Both bounds from the moments of r₁₂: a two-electron ion of nuclear charge 3 in seven dimensions

In the 7D continuum, two particles around a fixed centre have, in scaled units of 9 hartrees,
H = p₁²/2 + p₂²/2 − 1/r₁ − 1/r₂ + V, with V = 1/(3r₁₂).
Bound the lowest energy E.

Final and intermediate bounds are rounded outwards (lower ones down, upper ones up), with their terms rounded in the safe direction and Δ down. Gaps come from the printed bounds.

1. The bare state. Without V the ground state is φ = exp(−r₁/3 − r₂/3), at −1/9, and the next level is 7/288 higher. That alone gives E ≥ −0.11112. Convolving the two clouds gives u = r₁₂ the moments ⟨uᵏ⟩ = 3ᵏΓ(7/2 + k/2)Γ(8 + k/2)/(5040Γ(7/2)), so
⟨1/u⟩ = 143/1920, ⟨u⟩ = 3861/256, ⟨u²⟩ = 252, ⟨u³⟩ = 590733/128, ⟨u⁴⟩ = 91854, ⟨u⁵⟩ ≈ 1972960.

2. Lower bounds. For any f(u), write ⟨f⟩φ as fφ plus a part orthogonal to φ. A state's overlap with the first is limited by its ⟨V⟩, and with the second by its excitation energy, through Cauchy–Schwarz. So E ≥ −1/9 + Δ whenever 0 < Δ < 7/288 and ⟨f⟩²/Δ ≥ ⟨f²/V⟩ + Var f/(7/288 − Δ).
f = 1 is Bazley's choice: ⟨1/V⟩ ≤ 45.247 allows Δ = 0.02210, so E ≥ −0.08902.
f = 1 − 0.005u: f² = 1 − 0.01u + 0.000025u², ⟨f⟩ ≥ 0.92458, ⟨f²/V⟩ ≤ 38.033 and Var f ≤ 0.0006134. As 0.92458²/0.02229 ≥ 38.033 + 0.0006134/(7/288 − 0.02229), E ≥ −0.08883.
f = 1 − 0.006u + 0.00003u²: f² = 1 − 0.012u + 0.000096u² − 0.00000036u³ + 0.0000000009u⁴, ⟨f⟩ ≥ 0.91706, ⟨f²/V⟩ ≤ 37.410 and Var f ≤ 0.0006155. As 0.91706²/0.02229 ≥ 37.410 + 0.0006155/(7/288 − 0.02229), E ≥ −0.08883.

3. Upper bounds. The trial state g(u)φ lies ⟨g′² + Vg²⟩/⟨g²⟩ above −1/9.
g = 1: E ≤ −1/9 + 0.024827 ≤ −0.08628.
g = 1 + 0.1u: g² = 1 + 0.2u + 0.01u² and g′² = 0.01, so E ≤ −1/9 + (0.01 + 0.14177)/6.5364 ≤ −0.08789.
g = 1 + 0.03u + 0.0014u²: g² = 1 + 0.06u + 0.0037u² + 0.000084u³ + 0.00000196u⁴ and g′² = 0.0009 + 0.000168u + 0.00000784u², so E ≤ −1/9 + (0.005410 + 0.073499)/3.4050 ≤ −0.08793.

4. A local energy, for comparison. With ρ² = r₁² + r₂², ψ = φ·e^(0.0362ρ) has Hψ/ψ = −1/9 − 0.0362²/2 + (181/15000)(r₁ + r₂)/ρ − 0.2353/ρ + V. Since ρ ≤ r₁ + r₂ and r₁₂ ≤ √2·ρ, E ≥ −1/9 − 0.0362²/2 + 181/15000 ≥ −0.09970.

Result: −0.08883 ≤ E ≤ −0.08793. Relative to the trial energy's rise above step 1, 0.02319, the gaps are 4.7% (constant f), 3.9% (linear f), 3.9% (quadratic f) and 50.8% (local energy).

Second case. Two particles around a fixed centre have, in scaled units of 16 hartrees,
H = p₁²/2 + p₂²/2 − 1/r₁ − 1/r₂ + V, with V = 1/(4r₁₂).

1. The bare state. As in the last case.

2. Lower bounds. Now E ≥ −1/9 + Δ whenever 0 < Δ < 7/288 and ⟨f⟩²/Δ ≥ ⟨f²/V⟩ + Var f/(7/288 − Δ).
f = 1 is Bazley's choice: ⟨1/V⟩ ≤ 60.329 allows Δ = 0.01657, so E ≥ −0.09455.
f = 1 − 0.015u: f² = 1 − 0.03u + 0.000225u², ⟨f⟩ ≥ 0.77376, ⟨f²/V⟩ ≤ 34.242 and Var f ≤ 0.005520. As 0.77376²/0.01710 ≥ 34.242 + 0.005520/(7/288 − 0.01710), E ≥ −0.09402.
f = 1 − 0.02u + 0.0002u²: f² = 1 − 0.04u + 0.0008u² − 0.000008u³ + 0.00000004u⁴, ⟨f⟩ ≥ 0.74875, ⟨f²/V⟩ ≤ 32.153 and Var f ≤ 0.004432. As 0.74875²/0.01710 ≥ 32.153 + 0.004432/(7/288 − 0.01710), E ≥ −0.09402.

3. Upper bounds. The trial state g(u)φ lies ⟨g′² + Vg²⟩/⟨g²⟩ above −1/9.
g = 1: E ≤ −1/9 + 0.018620 ≤ −0.09249.
g = 1 + 0.05u: g² = 1 + 0.1u + 0.0025u² and g′² = 0.0025, so E ≤ −1/9 + (0.0025 + 0.053047)/3.1382 ≤ −0.09341.
A quadratic term would gain less than 0.00003 (uncertified).

4. A local energy, for comparison. With ρ² = r₁² + r₂², ψ = φ·e^(0.0271ρ) has Hψ/ψ = −1/9 − 0.0271²/2 + (271/30000)(r₁ + r₂)/ρ − 0.17615/ρ + V. Since ρ ≤ r₁ + r₂ and r₁₂ ≤ √2·ρ, E ≥ −1/9 − 0.0271²/2 + 271/30000 ≥ −0.10245.

Result: −0.09402 ≤ E ≤ −0.09341. Relative to the trial energy's rise above step 1, 0.01771, the gaps are 6.4% (constant f), 3.4% (linear f), 3.4% (quadratic f) and 51.0% (local energy).